A strict-correlation bound on the ground state of four dipoles hopping on 10 sites of a triangular lattice

A finite lattice model has four spin-polarized fermionic dipoles, at most one per site. Along two unit vectors at 60°, the sites are A (3,0), B (2,1), C (3,1), D (4,1), E (1,2), F (2,2), G (3,2), H (0,3), J (1,3), K (2,3):

     A
    B C D
   E F G
  H J K

The dipolar pair energy 216/r³ is rounded to w = 216, 42, 27, 12, 8, 5 at squared distances r² = 1, 3, 4, 7, 9, 12. An attraction −w to G (−310 on the site itself) gives the rounded site energies v = A −27, B −42, C −216, D −216, E −27, F −216, G −310, H −12, J −42, K −216. With n_i counting the particles on site i, the Hamiltonian is Ĥ = T + Σ v_i n_i + W, where W is the total repulsion and T hops with amplitude −t = −10 along the bonds AB, AC, BC, BE, BF, CD, CF, CG, DG, EF, EH, EJ, FG, FJ, FK, GK, HJ, JK. E₀ is its lowest eigenvalue.

Bounds are rounded outwards (lower ones down, upper ones up). Gaps come from the printed numbers.

The pair energies are
    B   C   D   E   F   G   H   J   K
A 216 216  42  27  42  27   8  12  12
B     216  27 216 216  42  27  42  27
C         216  42 216 216  12  27  42
D              12  42 216   5  12  27
E                 216  27 216 216  42
F                     216  42 216 216
G                          12  42 216
H                             216  27
J                                 216

Upper bounds. Without hopping, the best configuration (list of occupied sites) is ADHK, with repulsion 42 + 8 + 12 + 5 + 27 + 27 = 121 and site energy −471, so E₀ ≤ −350. A trial vector from diagonalizing 210 states gives E₀ ≤ −372.70, with ⟨n⟩ = A 0.50, B 0.32, C 0.16, D 0.99, E 0.05, F 0.04, G 0.02, H 0.94, J 0.01, K 0.98 (rounding makes them total 4.01). Gaps are relative to the 22.70 that hopping gains.

Lower bounds. For any potential u, Ĥ = (T + Σ (v_i + u_i) n_i) + (W − Σ u_i n_i). The first part describes free fermions, and is at least the sum of its lowest filled levels, which are rounded down here. The second is classical, and is at least its minimum over the 210 configurations.
1. Take u = 0. The filled levels sum to −314.85 − 229.44 − 222.84 − 210.03 = −977.16. The classical minimum is 121, at ADHK. So E₀ ≥ −856.16 (gap 2130%).
2. Take u = −v, which leaves bare hopping. The filled levels sum to −40.17 − 21.13 − 14.51 − 4.19 = −80.00. The classical minimum is 121 − 471 = −350, at ADHK. So E₀ ≥ −430.00 (gap 252%).
3. Take the mean field of the trial occupations, Σ_{j≠i} w_ij ⟨n_j⟩, rounded and shifted: u = (107, 181, 398, 41, 296, 374, 448, 0, 410, 30). The filled levels sum to −186.82 − 175.61 − 12.64 + 76.91 = −298.16. The classical minimum is 570 − 1552 = −982, at CEGJ. So E₀ ≥ −1280.16 (gap 3998%).
4. Maximize over u, which is Kohn–Sham theory with the strictly correlated functional, and round: u = (14, 33, 222, 159, 41, 252, 325, 0, 97, 192). The filled levels sum to −60.77 − 33.74 − 26.95 − 17.47 = −138.93. The classical minimum is 162 − 406 = −244, at ADEK (tied with ADFH, ADGJ, ADHK, AFGH, BDHK, CDHK and DFHK). So E₀ ≥ −382.93 (gap 45%).

Before u is rounded, mixtures of the free ground states and of the classical minima share one density, A 0.42, B 0.40, C 0.17, D 0.96, E 0.16, F 0.08, G 0.08, H 0.79, J 0.05, K 0.88 (uncertified; rounding makes them total 3.99). The determinant of the filled levels is itself a trial state, with energy at most −339.8, which is worse than not hopping at all. The gap of 10.23 has two sources: the trial vector lies 7.28 above step 4's sum of levels and 2.95 above its classical minimum. Eight of the vector's likeliest configurations are
configuration | repulsion W | Σu | W − Σu above its minimum | probability
ADHK | 42 + 8 + 12 + 5 + 27 + 27 = 121 | 365 | 0 | 0.433
BDHK | 27 + 27 + 27 + 5 + 27 + 27 = 140 | 384 | 0 | 0.306
CDHK | 216 + 12 + 42 + 5 + 27 + 27 = 329 | 573 | 0 | 0.147
ADEK | 42 + 27 + 12 + 12 + 27 + 42 = 162 | 406 | 0 | 0.038
DFHK | 42 + 5 + 27 + 42 + 216 + 27 = 359 | 603 | 0 | 0.022
ADFH | 42 + 42 + 8 + 42 + 5 + 42 = 181 | 425 | 0 | 0.011
CDEK | 216 + 42 + 42 + 12 + 27 + 42 = 381 | 614 | 11 | 0.0078
AGHK | 27 + 8 + 12 + 12 + 216 + 27 = 302 | 531 | 15 | 0.0056

Changing the hopping, with u optimized anew and each gap relative to that hopping's gain:
t | E₀ ≥, with u = 0 | E₀ ≥, best u | E₀ ≤ | gap
5 | −845.9 | −359.96 | −357.57 | 32%
10 | −856.2 | −382.93 | −372.70 | 45%
15 | −868.0 | −412.60 | −391.93 | 49%
50 | −991.3 | −662.40 | −588.56 | 31%
100 | −1292.3 | −1045.46 | −943.15 | 17%
300 | −2846.8 | −2616.71 | −2494.76 | 5.7%